Forces and potentials from energy bounds for ¹A′ and ³A′ in Be₂H⁷⁺ (isosceles triangle with apex angle 90°, R = 0.8 bohr)

Two electrons move in the continuum around fixed nuclei: Be(1) and H are each a distance R from Be(2), at an angle of 90°, where R = 0.8. In atomic units Ĥ = h₁ + h₂ + 1/r₁₂, with h = −∇²/2 − 4/r_Be(1) − 4/r_Be(2) − 1/r_H. Energies omit the nuclear repulsion, 4/0.8 + 16/0.8 + 4/1.131 ≈ 28.54. The point group is Cs, with Be(1) at (0.45, 0, 0), Be(2) at (−0.33, −0.16, 0) and H at (−0.49, 0.63, 0). In each of the sectors ¹A′ (totally symmetric) and ³A′, the levels are E₀ ≤ E₁ ≤ …, with each multiplet counted once. What does an enclosure of E₀ prove about the exact state?

Bounds are rounded outwards (lower ones and ρ down, upper ones up), and the factor 2λ + 2c − s is rounded up. Relative widths come from the printed numbers.

Certified lower bounds on the levels of h include −15.253 (1a′), −12.303 (2a′), −7.460 (3a′) and −5.852 (4a′). Their sums bound the levels of Ĥ, as the repulsion is positive. Bazley's projection, 1/r₁₂ ≥ (Q r₁₂ Q)⁻¹ with Q spanned by the pairs of 36 orbitals, restores part of it:

sector | some low configurations without repulsion | Bazley's E₀ ≥ | Bazley's E₁ ≥
¹A′ | (1a′)² −30.506, 1a′ 2a′ −27.556, (2a′)² −24.606 | −28.677 | −25.295
³A′ | 1a′ 2a′ −27.556, 1a′ 3a′ −22.713, 1a′ 4a′ −21.105 | −26.347 | −21.612

A normalized ψ of K correlated Gaussians has λ = ⟨Ĥ⟩ and r = (Ĥ − λ)ψ. Even with half its kinetic energy, h is certified to stay above −24. So with T the electrons' kinetic energy and any s > 0, Ĥ + c ≥ (T + s)/2 for c = 48 + s/2. Given ρ ≤ E₁ and μ ≥ ⟨r|(Ĥ + c)⁻¹|r⟩, the weighted Temple inequality bounds λ − E₀ by ε = μ(ρ + c)/(ρ − λ). Where Bazley's bound on E₀ is closer, ε is the distance to that. The part χ of ψ orthogonal to the exact state lies above ρ and has ⟨χ|Ĥ − E₀|χ⟩ ≤ ε, so ‖χ‖² ≤ b = ε/(ρ − λ) and ⟨χ|T|χ⟩ ≤ τ = 2ε + (2λ + 2c − s)b. By hydrogen's inequality ⟨χ|1/r|χ⟩ ≤ ‖χ‖‖∇χ‖, its 1/r₁₂ is at most √(bτ), and its Σ1/r over both electrons twice that. For an operator A ≥ 0, √⟨A⟩ obeys the triangle inequality, so the exact mean lies between the two values (√⟨ψ|A|ψ⟩ ± √⟨χ|A|χ⟩)², once the larger is divided by 1 − b. Each step is rounded outwards, with μ covering the rounding of λ, and each ± has one more unit in its last digit for the rounding of the root before it.

¹A′ has ρ = −25.295, s = 10 and c = 53. Some smaller bases give:

K | λ | μ | ε | b | τ | √(T in ψ) ± √τ | exact T
32 | −28.544 | 0.0127 | 0.109 | 0.0336 | 1.53 | 3.76 ± 1.25 | [6, 26]
64 | −28.5498 | 0.00176 | 0.0150 | 0.00461 | 0.210 | 3.760 ± 0.460 | [10.8, 17.9]
128 | −28.55039 | 0.000182 | 0.00155 | 0.000477 | 0.0217 | 3.760 ± 0.149 | [13.0, 15.3]

At K = 256 (38 s), λ = −28.550452 and μ = 2.41×10⁻⁵. Rounding up, ε = 0.000206, b = 0.000206/3.255452 = 6.33×10⁻⁵, τ = 2·0.000206 + 38.90·6.33×10⁻⁵ = 0.00288 and √(bτ) = 0.000427.

A | mean in ψ | its root ± √(bound in χ) | exact mean | relative width
T | 14.13669 | 3.7599 ± 0.0538 | [13.73, 14.55] | 5.8%
1/r₁₂ | 1.80369 | 1.3430 ± 0.0208 | [1.74, 1.87] | 7.2%
Σ1/r_Be(1) | 5.05561 | 2.2485 ± 0.0294 | [4.92, 5.19] | 5.3%
Σ1/r_Be(2) | 5.50436 | 2.3461 ± 0.0294 | [5.36, 5.65] | 5.3%
Σ1/r_H | 2.25095 | 1.5003 ± 0.0294 | [2.16, 2.35] | 8.4%

³A′ has ρ = −21.612, s = 10 and c = 53. Some smaller bases give:

K | λ | μ | ε | b | τ | √(T in ψ) ± √τ | exact T
32 | −26.2955 | 0.00735 | 0.0493 | 0.0106 | 0.559 | 4.283 ± 0.749 | [12, 26]
64 | −26.29845 | 0.000925 | 0.00620 | 0.00133 | 0.0702 | 4.282 ± 0.266 | [16.1, 20.8]
128 | −26.298782 | 0.000106 | 0.000710 | 0.000152 | 0.00802 | 4.2824 ± 0.0897 | [17.5, 19.2]

At K = 256 (38 s), λ = −26.2988180 and μ = 1.38×10⁻⁵. Rounding up, ε = 0.0000925, b = 0.0000925/4.6868180 = 1.98×10⁻⁵, τ = 2·0.0000925 + 43.41·1.98×10⁻⁵ = 0.00105 and √(bτ) = 0.000145.

A | mean in ψ | its root ± √(bound in χ) | exact mean | relative width
T | 18.33921 | 4.2824 ± 0.0326 | [18.06, 18.62] | 3.1%
1/r₁₂ | 1.21059 | 1.1003 ± 0.0122 | [1.183, 1.238] | 4.5%
Σ1/r_Be(1) | 5.45762 | 2.3362 ± 0.0172 | [5.37, 5.54] | 3.1%
Σ1/r_Be(2) | 5.45968 | 2.3366 ± 0.0172 | [5.37, 5.55] | 3.3%
Σ1/r_H | 2.17939 | 1.4763 ± 0.0172 | [2.12, 2.24] | 5.5%

The total energy E is E₀ ∈ [λ − ε, λ] plus the centres' own [28.5355, 28.5356]. The virial theorem gives the force on a uniform stretch, −R dE/dR = E + ⟨T⟩:

state | E | E + ⟨T⟩ | dE/dR | the frame tends to
¹A′ | [−0.0152, −0.0148] | [13.7148, 14.5352] | [−18.2, −17.1] | expand
³A′ | [2.2365, 2.2368] | [20.2965, 20.8568] | [−26.08, −25.37] | expand

The exact means are ordered (with overlapping ones in braces) as follows.
T: ¹A′ < ³A′
1/r₁₂: ³A′ < ¹A′
Σ1/r_Be(1): ¹A′ < ³A′
Σ1/r_Be(2): {¹A′, ³A′}
Σ1/r_H: {³A′, ¹A′}